Covering a molecule with small reduced density matrices: 10 electrons in 7 orbitals of hydrogen thioperoxide with its S–H4 bond stretched to 1.85 Å

Hydrogen thioperoxide (H₂OS, SMILES OS), with its S–H4 bond stretched from 1.35 to 1.85 Å. Bond lengths in Å: O–S 1.66. We keep 10 electrons in 7 atom-centred combinations of RHF/6-31G* orbitals, and freeze the other 16. They are 1 = sp(O→S), 2 = sp(S→O), 3 = p(S→H4), 4 = s(H4), 5 = s(S), 6 = p(O), 7 = p(S).

H = Σ h_pq E_pq + ½ Σ (pq|rs)(E_pq E_rs − δ_qr E_ps), where E_pq = a_p†a_q + b_p†b_q, and a and b annihilate up and down electrons. Our bounds are for this finite model, defined by these rounded integrals, with h_pq = h_qp, (pq|rs) = (qp|rs) = (rs|pq) and all others zero. Repulsion integrals under 5 were replaced by their mean field. All energies are in millihartree.
h11 = −4633, h22 = −4064, h33 = −3856, h44 = −2711, h55 = −4091, h66 = −4040, h77 = −3697, h12 = −437, h13 = −24, h14 = 2, h15 = −38, h16 = −13, h17 = 1, h23 = −95, h24 = −12, h25 = −341, h26 = −1, h34 = −117, h35 = −195, h36 = −79, h45 = −55, h46 = 5, h47 = −4, h56 = 23, h67 = 18
(11|11) = 963, (11|22) = 442, (11|33) = 325, (11|44) = 211, (11|55) = 301, (11|66) = 745, (11|77) = 318, (22|22) = 558, (22|33) = 465, (22|44) = 258, (22|55) = 471, (22|66) = 359, (22|77) = 448, (33|33) = 538, (33|44) = 324, (33|55) = 470, (33|66) = 285, (33|77) = 442, (44|44) = 701, (44|55) = 246, (44|66) = 200, (44|77) = 256, (55|55) = 567, (55|66) = 261, (55|77) = 474, (66|66) = 770, (66|77) = 276, (77|77) = 478
(12|12) = 20, (16|16) = 64, (23|23) = 40, (25|25) = 71, (26|26) = 6, (27|27) = 35, (34|34) = 8, (35|35) = 82, (37|37) = 34, (57|57) = 98
(11|12) = 19, (11|13) = −5, (11|15) = −33, (11|23) = 20, (11|25) = 72, (11|34) = −6, (22|12) = 38, (22|15) = 5, (22|23) = 13, (22|25) = 54, (22|34) = −10, (22|35) = 9, (22|36) = 7, (33|12) = 12, (33|16) = 5, (33|23) = 17, (33|25) = 12, (33|26) = 6, (33|35) = 52, (44|16) = 8, (44|23) = 12, (44|25) = −5, (44|26) = 10, (44|34) = 5, (44|35) = 52, (44|45) = −20, (44|46) = 6, (55|15) = 12, (55|23) = −19, (55|25) = −23, (55|26) = −5, (55|34) = −15, (55|35) = −22, (55|36) = −6, (55|45) = 8, (66|13) = −5, (66|15) = −27, (66|23) = 15, (66|25) = 55, (77|12) = 11, (77|25) = 17, (77|34) = −7, (77|35) = 17
(12|23) = 6, (12|25) = 21, (12|36) = 5, (15|25) = −10, (16|23) = 11, (16|26) = 5, (16|35) = 8, (23|25) = 10, (23|26) = 8, (23|35) = 17, (25|35) = −17, (25|36) = 8, (26|35) = 10, (27|37) = 6, (27|57) = 22, (34|35) = 13, (35|45) = −10, (37|57) = 20

We want to raise a lower bound on the energy E of the lowest singlet by treating small clusters of orbitals exactly. Which clusters should they be, and how much does it matter that they agree where they overlap? The variational 2-RDM (two-electron reduced density matrix) lower bound, or bootstrap, is a semidefinite program. Its unknowns are the one- and two-body moments (expectation values), and it minimizes ⟨H⟩ under conditions that the true state meets. The moments that it finds, the minimizer, need not be those of any state. They can be taken real, and averaged over spin rotations. We start with the sum rules ⟨N⟩ = 10, ⟨E_pq N⟩ = 10⟨E_pq⟩ and ⟨S²⟩ = 0, and with ⟨O†O⟩ ≥ 0 for every O that removes two electrons (the P condition), adds two (Q) or moves one (G). At each step we try several further conditions, and keep the cheapest that gains at least nine tenths as much as the best.

For orbital 1, say, n1 = E11, q1 = n1 − 1, S1 is its spin, and z1 and s1 project on zero and single occupation. A configuration lists the number of electrons in each orbital. The upper bound comes from a trial state, here the lowest singlet eigenvector, at −23330.243. Its main configurations, with their weights rounded down, are 1111222 35.5%, 2011222 24.9%, 1120222 7.6%, 1102222 6.4%, 2020222 5.9%, 0211222 5.2%. Numbers are computed in floating point unless they are called proved. Proved bounds are rounded outwards. Unproved energies and gains can be off by 1 in their last digit, as we round them so that they add up. Working uses the printed numbers, an expectation value given without working uses the unrounded moments, and a 0 may be a small number rounded.

Step 1. P, Q and G give −23332.139, which leaves a gap of 1.896. We show a few of the moments, rounded, in units of 10⁻⁵. We mostly pick ones that differ a lot from the trial state's, or that a test below depends on.
moment | meaning | trial state | minimizer
z7 | p(S) empty | 72 | 112
S1·S4 | spin correlation of sp(O→S) and s(H4) | 439 | 1695
S2·S3 | spin correlation of sp(S→O) and p(S→H4) | 662 | 1957
S2·S4 | spin correlation of sp(S→O) and s(H4) | −698 | −2067
S4·S7 | spin correlation of s(H4) and p(S) | −4 | −33
E25² | a pair from s(S) to sp(S→O) | −4590 | −5309
E35² | a pair from s(S) to p(S→H4) | −2159 | −2547
Against the trial state, the minimizer changes the terms of H that move no electrons by −2.22. Among the others, it saves most on moving a pair from s(S) to sp(S→O) (−0.51), then a pair from s(S) to p(S→H4) (−0.32), then a pair from p(O) to sp(O→S) (−0.20).

Erdahl's T1 condition is ⟨O†O + OO†⟩ ≥ 0 for any sum O of products of three annihilators. The three-body terms cancel. T2 is like T1, but for products of a creator followed by two annihilators. The negative eigenvalues of the whole T1 matrix, over spin orbitals, add up to −1361 in those units, with most weight on products of the orbitals 344 (15%), 122 (11%), 445 (7%) and 446 (7%). Those of T2 add up to −19476, led by 3†12 (3%), 2†34 (3%), 2†12 (2%) and 1†12 (2%).

To find the numbered tests, we scan thousands of simple inequalities at the minimizer, and pick a few that it breaks, favouring short ones with a large estimated gain.

(1) The spin of p(S) can't pair fully with s(H4) and p(O) at once. They have spin j ≤ 1, and its product with a spin ½ is at least −(j + 1)/2. So S7·(S4 + S6) ≥ −s7.
⟨s7 + S4·S7 + S6·S7⟩ = 14 + (−33) + 0 = −19, which is impossible. The trial state gives 1.8.

(2) An odd number of electrons in s(H4) leaves a net spin. With Y = q4 and T = S4 + 2 S7, Y + 2Tz is odd, so its square is at least 1, and averaging over rotations gives 3Y² + 4T² ≥ 3.
⟨Y²⟩ = ⟨1 − s4⟩ = 100000 − 71772 = 28228
⟨T²⟩ = ⟨¾ s4 + 3 s7 + 4 S4·S7⟩ = ¾(71772) + 3(14) + 4(−33) = 53739
⟨3Y² + 4T² − 3⟩ = 3(28228) + 4(53739) − 300000 = −360, which is impossible. The trial state gives 7.3.

We can ask that a few orbitals have a positive reduced density matrix, with only the electron numbers and spins that the other orbitals can complete. Its higher moments are new unknowns, shared with any other condition on those orbitals.
A condition's cost is its number of Lagrange multipliers: one for an equation or inequality, and r(r + 1)/2 for each spin block with r rows, which makes 3724 for P, Q and G. Its least eigenvalue is that of its matrix at the current minimizer, in the moments' units, with a row for each distinct product of operators. Its gain is the rise in the bound when we add it and solve again. A density matrix has a row for each allowed state. Higher moments are chosen to make the least eigenvalue as large as possible, even where kept conditions share them.
We rank the small sets of orbitals by an estimate of their gain, and try the leading ones and a few others. Once we have kept two sets of four orbitals, we rank only sets of three, and try a set of four only if a test points to it or it was a runner-up in the last step.
condition | cost | least eigenvalue | gain
density matrix of {4,7} | 15 | −3.7 | 0.007
density matrix of {1,3,6} | 91 | 0.04 | 0.000
density matrix of {1,4,7} | 91 | −1.9 | 0.013
density matrix of {2,4,7} | 91 | −2.0 | 0.015
density matrix of {4,6,7} | 91 | −1.8 | 0.018
density matrix of {1,2,4,5} | 507 | −6.2 | 0.596
density matrix of {2,3,4,5} | 507 | −8.4 | 0.753
We keep the density matrix of {2,3,4,5}, and the gap falls to 1.143.

T2′ extends T2 by letting each of its two squares add its own single annihilators, on any of the same orbitals, to O. Braces limit O to some orbitals. Doublet or quartet limits O to that spin. An independent density matrix keeps its higher moments to itself, which matters only if it has two or more orbitals in common with another.
How much of that density matrix was needed? Each of these follows from it, and is tried in its place.
condition | cost | least eigenvalue | gain | part of its gain
T1 on {2,3,4,5} | 220 | −48 | 0.024 | 3%
quartet T2 on {2,3,4,5} | 300 | −45 | 0.083 | 11%
density matrices of {2,3,4}, {2,3,5}, {2,4,5} and {3,4,5} | 364 | −10 | 0.208 | 28%
independent density matrices of {2,3,4}, {2,3,5}, {2,4,5} and {3,4,5} | 364 | – | 0.189 | 25%
T2′ on {2,3,4,5} | 2928 | −97 | 0.294 | 39%
T1 on {2,3,4,5} plus T2′ on {2,3,4,5} | 3148 | – | 0.295 | 39%

Step 2.
moment | meaning | trial state | minimizer
z7 | p(S) empty | 72 | 129
S2·S3 | spin correlation of sp(S→O) and p(S→H4) | 662 | 1451
S2·S4 | spin correlation of sp(S→O) and s(H4) | −698 | −1545
S6·S7 | spin correlation of p(O) and p(S) | 0 | 34
E27² | a pair from p(S) to sp(S→O) | −2856 | −3719

(3) The spin of p(S) can't pair fully with p(S→H4) and s(H4) at once. They have spin j ≤ 1. So S7·(S3 + S4) ≥ −s7.
⟨s7 + S3·S7 + S4·S7⟩ = 27 + (−10) + (−75) = −58, which is impossible. The trial state gives 2.1.

(4) The spin of p(O) can couple to p(S) only while that holds one electron, and S6·S7 is −¾ in a singlet and ¼ in a triplet. So S6·S7 ≤ ¼ s7.
⟨¼ s7 − S6·S7⟩ = ¼(27) − 34 = −27.25, which is impossible. The trial state gives 1.9.

condition | cost | least eigenvalue | gain if independent | gain
density matrix of {6,7} | 15 | −15 | – | 0.010
density matrix of {1,4,7} | 91 | −4.2 | – | 0.035
density matrix of {2,4,7} | 91 | −4.3 | 0.039 | 0.044
density matrix of {3,4,7} | 91 | −4.8 | 0.037 | 0.037
density matrix of {4,5,6} | 91 | 1.7 | 0.000 | 0.000
density matrix of {4,6,7} | 91 | −5.2 | – | 0.058
density matrix of {1,2,4,5} | 507 | −4.3 | 0.244 | 0.323
density matrix of {2,4,5,7} | 507 | −2.2 | 0.046 | 0.057
We keep the density matrix of {1,2,4,5}, and the gap falls to 0.820.

Step 3. The unit is now 10⁻⁴.
moment | meaning | trial state | minimizer
z7 | p(S) empty | 7 | 12
S1·S3 | spin correlation of sp(O→S) and p(S→H4) | −80 | −107
S2·S3 | spin correlation of sp(S→O) and p(S→H4) | 66 | 92
S4·S7 | spin correlation of s(H4) and p(S) | 0 | −6
E36 | an electron from p(O) to p(S→H4) | 2372 | 2392

The negative eigenvalues of T1 add up to −68, led by 344 (14%), 446 (12%), 122 (10%) and 112 (7%). Those of T2 add up to −781, led by 3†12 (3%), 7†46 (2%), 1†12 (2%) and 7†47 (2%).

(5) W = 2 S4·S7 − S1·S7 vanishes unless p(S) has an unpaired electron. If only orbital 4 has one too, W ≥ −3/2, and if only 1 has, W ≥ −¼. If both have, W is ¼ in the quartet and −¼ ± ½√7 in the doublets. So, rounding down, W ≥ −(13/8) s7.
⟨(13/8) s7 + 2 S4·S7 − S1·S7⟩ = (13/8)(2) + 2(−6) − 1 = −9.75, which is impossible. The trial state gives 0.2.

condition | cost | least eigenvalue | gain if independent | gain
density matrix of {1,4,7} | 91 | −0.34 | 0.026 | 0.027
density matrix of {2,4,7} | 91 | −0.33 | 0.028 | 0.036
density matrix of {3,4,7} | 91 | −0.41 | 0.026 | 0.026
density matrix of {3,5,7} | 91 | 0 | 0.000 | 0.000
density matrix of {4,5,7} | 91 | −0.34 | 0.025 | 0.025
density matrix of {4,6,7} | 91 | −0.46 | – | 0.048
We keep the density matrix of {4,6,7}, and the gap falls to 0.772.

In one more step we solve with 5 conditions, but the one that we would keep narrows the gap by only 1%. We stop without it.

These three additions cost 1105. Leaving out each addition in turn would lose 0.498, 0.313 and 0.048. For comparison, P, Q and G would leave 1.437 with the density matrices of all triples at a cost of 3185, or 1.457 with all of T1 at a cost of 6958, or 0.031 with all of T2′ at a cost of 74781.

For the conditions that we kept, the Lagrange multipliers write H as a constant plus terms with nonnegative expectation values (a sum-of-squares certificate, too long to print). Rounding them and the trial state, checking in exact arithmetic and rounding the result outwards proves −23331.015 ≤ E ≤ −23330.242.
Evaluating the certificate in the trial state shows where the remaining gap is, rounded so as to add up: 0.075 in P, 0.213 in Q, 0.333 in G, 0.055 in the density matrix of {2,3,4,5}, 0.091 in the density matrix of {1,2,4,5} and 0.005 in the density matrix of {4,6,7}.